Lower bounds from spin-reflection positivity for an acyclic C₁₂H₁₄ non-Kekulé diradical in the extended Hubbard model

The molecule is C₁₂H₁₄, with the SMILES [CH2]C([CH2])=CC(=C)C=CC=CC=C. Its 12 carbons, numbered in that order, have one π orbital each, and the 11 bonds are 1–2–3, 4–5–6, 7–8–9–10–11–12, 2–4 and 5–7. The Hamiltonian is H = −t Σ hᵢⱼ + U Σ nᵢ↑nᵢ↓ + V Σ (nᵢ − 1)(nⱼ − 1), where hᵢⱼ = Σσ (c†ᵢσ cⱼσ + h.c.) hops along a bond. Here t = 1, U = 3 and V = 1 on the bonds, so energies are in units of t.

E(M) is the lowest energy of this finite lattice model with 12 π electrons and Sᶻ = M, that is, with total spin at least M. We certify these energies and the spin gap.

Bounds are rounded outwards (lower ones down, upper ones up), unless marked ≈. Differences and percentages come from the printed numbers, and errors marked < are rounded up.

Atoms 1, 3, 4, 6, 7, 9 and 11 form one sublattice, against five in the other, and we start from half the difference, M = 1. Exchange particles and holes for the down spins, with a sign on one sublattice. A state becomes a 792×792 matrix W, indexed by the occupations a of seven up electrons and b of seven down holes. H acts as L(W) = TW + WT + D∘W, where T is the spinless hopping, ∘ multiplies entries, and D(a, b) = ½Σᵢⱼ Vᵢⱼ(aᵢ − bᵢ)(aⱼ − bⱼ) with Vᵢᵢ = 3. Moving one electron from atom 1 to 2 costs D = 3 − 1 = 2. The matrix V has no eigenvalue below 0.92, so the cross term −a·Vb is minus a Gram matrix.

Replacing a Hermitian W by |W| can't raise that term and changes no other, so some lowest state has W₀ ⪰ 0 (Lieb). If W ≻ 0 and L(W) ⪰ eW, then E(1) tr(W₀W) = tr(W₀L(W)) ≥ e tr(W₀W). This matrix form of Barta's bound needs only 792×792 factorizations for 627,264 amplitudes. The Hückel levels are ±2.077, ±1.785, ±1.492, ±1.064, ±0.380 and 0 (twice). W = 1 has L(W) = 2T, so the lowest seven give e ≈ 2×(−6.798) = −13.596. The best determinant found gives −8.08943 and a converged Lanczos vector −8.83247. Errors below are measured from the latter, as shares of the correlation energy between the two, 0.74304.

The matrix exp(−βT) is a projected spin-density-wave state, and multiplying its entries by exp(−gD), a Jastrow factor, keeps it positive. With tr W² = 1 and δ = 10⁻⁷ added to the diagonal, the largest e and the Rayleigh quotient bracket E(1) (a dash is below −100):

β | g = 0 | g = 0.05 | g = 0.1 | g = 0.2 | g = 0.3
0.3 | [−10.8, −5.4] | [−11.0, −5.0] | [−11.2, −4.7] | [−11.5, −4.0] | [−11.8, −3.4]
0.5 | [−10.2, −7.1] | [−10.1, −6.8] | [−10.3, −6.5] | [−10.7, −5.8] | [−11.1, −5.1]
0.7 | [−18.0, −7.85] | [−10.4, −7.7] | [−9.70, −7.5] | [−10.1, −7.0] | [−10.6, −6.3]
1.5 | [–, −7.96] | [−44, −8.27] | [−21, −8.46] | [−9.46, −8.50] | [−9.9, −8.17]
3 | [–, −7.6] | [−62, −8.11] | [−32, −8.41] | [−16.5, −8.67] | [−13.0, −8.54]
10 | [–, −7.5] | [−81, −8.03] | [−48, −8.35] | [−36, −8.66] | [−33, −8.58]

The best lower bound here, at β = 1.5 and g = 0.2, errs by 84%, and the best upper bound, at β = 3 and g = 0.2, by 22%. The latter state's own lower bound is worse than that of W = 1. Lanczos vectors grown from W = 1 needn't be positive, so δ is tuned for their lower bounds.

steps | least eigenvalue of W | δ | E(1) ≥ | error | E(1) ≤ | error
4 | −0.03 | 0.1 | −11.01 | 293% | −7.120 | 230%
8 | −0.009 | 0.1 | −9.70 | 117% | −8.528 | 41%
12 | −0.02 | 0.3 | −11.17 | 315% | −8.733 | 13%
16 | −0.009 | 0.1 | −11.60 | 372% | −8.819 | 1.8%
24 | −9×10⁻⁴ | 0.01 | −10.74 | 257% | −8.83221 | 0.035%
32 | −2×10⁻⁵ | 10⁻⁴ | −9.74 | 122% | −8.83247 | <0.002%

After 99 Lanczos steps, W's eigenvalues begin 0.879, 0.245, 0.191, 0.172 and 0.152, and 35 of the 792 are below 10⁻⁷. With δ = 10⁻¹⁰ it proves −8.83249 ≤ E(1) ≤ −8.83247, in 10 s. Other sectors go the same way.

M | size of W | free electrons | E(M) ≥ | E(M) ≤ | E(M) − E(M − 1)
0 | 924 | −13.596 | −8.8325 | −8.8324 | –
1 | 792 | −13.596 | −8.8325 | −8.8324 | [−0.0001, 0.0001]
2 | 495 | −12.836 | −8.3399 | −8.3398 | [0.4925, 0.4927]
3 | 220 | −10.708 | −6.8380 | −6.8379 | [1.5018, 1.5020]
4 | 66 | −7.724 | −4.7879 | −4.7878 | [2.0500, 2.0502]
5 | 12 | −4.154 | −2.5739 | −2.5738 | [2.2139, 2.2141]
6 | 1 | 0.000 | 0.0000 | 0.0000 | [2.5738, 2.5739]

So E(1) belongs to a triplet, no state lies more than 0.0001 below it, and the lowest state of higher spin is 0.4925 to 0.4927 above it, against 0.760 for free electrons.